Anticommutation bounds for the Kitaev model on a ring of 11

With Pauli matrices X, Y, Z on 11 sites, H is the sum of
3XᵢXⱼ on i–j = 5–6, 7–8, 9–10
3YᵢYⱼ on i–j = 1–2, 3–4, 8–9, 10–11
ZᵢZⱼ on i–j = 1–11, 2–3, 4–5, 6–7
Bound its lowest eigenvalue E₀.

Bounds are rounded outwards (lower ones down, upper ones up). Percentages come from the printed bounds.

The 11 terms alone give E₀ ≥ −7×3 − 4×1 = −25. If strings P anticommute in pairs, (Σ cP)² = Σ c². Split H into such groups, and add up their minima:
  3X₅X₆ + Z₆Z₇ ≥ −√10
  3X₇X₈ + 3Y₈Y₉ ≥ −√18
  3X₉X₁₀ + 3Y₁₀Y₁₁ ≥ −√18
  3Y₁Y₂ + Z₂Z₃ ≥ −√10
  3Y₃Y₄ + Z₄Z₅ ≥ −√10
  Z₁Z₁₁ ≥ −1
So E₀ ≥ −3×√10 − 2×√18 − 1 ≥ −18.973.

Halving some terms between two groups does better:
  1.5X₅X₆ + Z₄Z₅ ≥ −√3.25
  1.5X₅X₆ + Z₆Z₇ ≥ −√3.25
  3X₇X₈ + 3Y₈Y₉ ≥ −√18
  3X₉X₁₀ + 3Y₁₀Y₁₁ ≥ −√18
  3Y₁Y₂ + Z₁Z₁₁ ≥ −√10
  3Y₃Y₄ + Z₂Z₃ ≥ −√10
So E₀ ≥ −2×√3.25 − 2×√18 − 2×√10 ≥ −18.416.

From above, take a stabilizer state with X₅X₆ = Y₁Y₂ = Y₃Y₄ = Y₈Y₉ = Y₁₀Y₁₁ = −1. The other 6 terms average 0, as each anticommutes with one of these (X₇X₈ with Y₈Y₉, X₉X₁₀ with Y₈Y₉, Z₁Z₁₁ with Y₁Y₂, Z₂Z₃ with Y₁Y₂, Z₄Z₅ with X₅X₆, Z₆Z₇ with X₅X₆). So E₀ ≤ −5×3 = −15.

A Lanczos vector on 2048 states certifies E₀ ≤ −17.58072. Relative to that upper bound, the groups are 4.8% off and the stabilizer state 15%. A moment bound minimizes ⟨H⟩ requiring only ⟨O†O⟩ ≥ 0, for O in the span of 1 and:
  the 33 single Paulis (11 moments after symmetry): no gain over −25
  the 11 terms, knowing only which anticommute (Lovász): E₀ ≥ −18.328, 4.3% off
  the terms, with their true products (55 moments): E₀ ≥ −18.328, 4.3% off
  + all strings on a site or bond (66 moments): E₀ ≥ −18.328, 4.3% off
  + products of touching terms (99 moments): E₀ ≥ −17.653, 0.41% off
  + products of any two terms (297 moments, 0.1 s): E₀ ≥ −17.5857, 0.028% off

Uncertified means of each type of term:
term | Lovász | last relaxation | a ground state
XX | −0.777 | −0.771 | −0.772
YY | −0.812 | −0.820 | −0.822
ZZ | −0.401 | −0.199 | −0.194